Certifying the spin gap of a C₁₂H₁₂ hydrocarbon with one square in the Pariser–Parr–Pople model

The molecule is C₁₂H₁₂, with the SMILES C=CC(C=C)=C1C(=C)C(=C)C1=C. Its 12 carbons, numbered in that order, have one π orbital each, and the 12 bonds are 1–2–3–4–5, 6–7–8, 9–10, 11–12, 3–6, 6–11, 7–9 and 9–11. The Hamiltonian is H = −t Σ hᵢⱼ + U Σ nᵢ↑nᵢ↓ + Σ Vᵢⱼ(nᵢ − 1)(nⱼ − 1), where hᵢⱼ = Σσ (c†ᵢσ cⱼσ + h.c.) hops along a bond. Here t = 2.4 eV and U = 11.26 eV. The geometry is idealized as flat, with bonds of 1.4 Å, regular rings, radial bonds from the rings and 120° angles in the chains; 1–2–3–6, 6–3–4–5 and 2–3–6–7 are trans. The last sum has each pair of atoms once. At r Å apart, Vᵢⱼ is Ohno's form U/√(1 + (Ur/14.4)²) rounded to 0.01 eV, which at the shortest distances gives 7.59 eV at 1.40 Å, 6.11 eV at 1.98 Å and 5.25 eV at 2.425 Å.

For 12 π electrons in this finite lattice model, E(S) is the lowest energy with total spin S. Which spin lies lowest, and by how much?

Bounds are rounded outwards (lower ones down, upper ones up). Gaps and percentages come from the rounded numbers.

The Hückel levels are ±5.938, ±4.282, ±2.400 (twice), ±1.874 and ±0.696 eV, so 12 free electrons close a shell below a gap of 1.392 eV. Atom by atom, the frontier orbitals are (0.37, 0.11, −0.34, 0.11, 0.37, −0.32, 0.12, 0.43, −0.08, −0.27, 0.12, 0.43) at −0.696 eV and (0.37, −0.11, −0.34, −0.11, 0.37, 0.32, 0.12, −0.43, 0.08, −0.27, 0.12, −0.43) at 0.696 eV. Atoms 1, 3, 5, 7, 10 and 11 form one sublattice, against six in the other, so Ovchinnikov's rule suggests S = 0. The table has the first four of the seven possible spins.

S | multiplets | free electrons | E(S) ≤ (Lanczos vector)
0 | 226,512 | −35.18 | −24.903
1 | 382,239 | −33.79 | −23.770
2 | 196,625 | −30.04 | −21.224
3 | 44,044 | −25.24 | −17.892

The trial states suggest Δ = E(1) − E(0) ≈ 1.133 eV, but a positive lower bound on Δ needs a lower bound on E(1) above −24.903 eV. We minimize ⟨H⟩ over moments for which ⟨A†B⟩ is a positive semidefinite matrix, and verify the dual solution in interval arithmetic. The sector enters as ⟨A†Z⟩ = 0 for Z = Σnᵢ − 12 and the total Sᶻ − S and S⁺, which annihilate a multiplet's top state. Moments are averaged over particle–hole conjugation and the symmetry (1↔5, 2↔4, 7↔11, 8↔12). Rung 0 draws A and B from 1, cᵢσ, nᵢ, nᵢ↑nᵢ↓, cᵢ↑cᵢ↓ and the spins Sᵢ, and each later rung adds a family, all together with adjoints, spin-rotated images and i ↔ j.

rung | added | moments | seconds | E(0) ≥ | E(1) ≥ | Δ ≥ | Δ ≤
0 | – | 180 and 316 | 0.5 | −35.182 | −33.790 | −8.887 | 11.412
1 | nᵢ↓cᵢ↑ on the 12 atoms | 232 and 426 | 0.6 | −29.105 | −28.198 | −3.295 | 5.335
2 | c†ᵢσ cⱼσ′ and cᵢσ cⱼσ′ on the 12 bonds | 477 and 1005 | 3.4 | −26.576 | −25.530 | −0.627 | 2.806
3 | Sᶻᵢcⱼ↑ + S⁻ᵢcⱼ↓ on the 12 bonds | 651 and 1358 | 5.2 | −25.987 | −25.013 | −0.110 | 2.217
4 | nᵢcⱼ↑ on the 12 bonds | 925 and 1918 | 11 | −25.637 | −24.598 | 0.305 | 1.867
5 | c†ⱼ↓cᵢ↑cᵢ↓ on the 12 bonds | 1299 and 2675 | 24 | −25.490 | −24.454 | 0.449 | 1.720

Rung 4 is the first to prove Δ > 0, and the last bracket is 112% as wide as the expected gap. For the other spins, rung 2 without the condition on S⁺ gives E(S) ≥ −22.881 eV for all S ≥ 2. So the ground state is a singlet, as the sublattice count suggested, and these bounds put every other spin at least 0.449 eV higher. The differences of each rung's two lower bounds, 0.907, 1.046, 0.974, 1.039 and 1.036 eV from rung 1 on, are only estimates. At rung 4, a rotation-invariant mixture with only ⟨S²⟩ ≥ 2 has 925 moments and gives E(1) ≥ −25.583 eV, a loss of 0.985 eV. Keeping Sᶻ = 1 but dropping the condition on S⁺ gives −24.599 eV, a loss of 0.001 eV.

Some uncertified moments at rung 5, beside the symmetry-averaged trial states', are:

moment | S = 0, optimum | S = 0, trial | S = 1, optimum | S = 1, trial
⟨Sᶻ₁⟩ | 0.000 | 0.000 | 0.161 | 0.191
⟨Sᶻ₂⟩ | 0.000 | 0.000 | −0.025 | −0.040
⟨Sᶻ₃⟩ | 0.000 | 0.000 | 0.130 | 0.163
⟨Sᶻ₆⟩ | 0.000 | 0.000 | 0.106 | 0.137
⟨Sᶻ₇⟩ | 0.000 | 0.000 | −0.016 | −0.036
⟨Sᶻ₈⟩ | 0.000 | 0.000 | 0.208 | 0.216
⟨Sᶻ₉⟩ | 0.000 | 0.000 | 0.011 | 0.004
⟨Sᶻ₁₀⟩ | 0.000 | 0.000 | 0.096 | 0.034
⟨h₁₂⟩ | 1.645 | 1.696 | 1.497 | 1.489
⟨h₂₃⟩ | 0.851 | 0.775 | 0.992 | 1.014
⟨h₃₆⟩ | 1.254 | 1.341 | 0.848 | 0.680
⟨h₆₇⟩ | 0.773 | 0.690 | 0.908 | 0.933
⟨h₇₈⟩ | 1.538 | 1.618 | 1.334 | 1.376
⟨h₇₉⟩ | 0.665 | 0.603 | 0.717 | 0.618
⟨h₉,₁₀⟩ | 1.609 | 1.663 | 1.477 | 1.621
electrons per orbital at −1.874 | 1.900 | 1.897 | 1.829 | 1.852
electrons per orbital at −0.696 | 1.689 | 1.771 | 1.122 | 1.094
electrons per orbital at 0.696 | 0.311 | 0.229 | 0.878 | 0.906
electrons per orbital at 1.874 | 0.100 | 0.103 | 0.171 | 0.148

For the plain Hubbard model on the same graph, in units of t, the first rungs give these lower bounds on Δ.

model | E(0) ≤ | E(1) ≤ | difference | rung 1 | rung 2 | rung 3 | rung 4
Hubbard, U = 1t | −11.932 | −11.461 | 0.471 | 0.276 | 0.285 | 0.388 | 0.415
Hubbard, U = 2t | −9.738 | −9.343 | 0.395 | −0.132 | −0.078 | 0.189 | 0.233
Hubbard, U = 4t | −6.716 | −6.435 | 0.281 | −0.684 | −0.574 | −0.065 | −0.029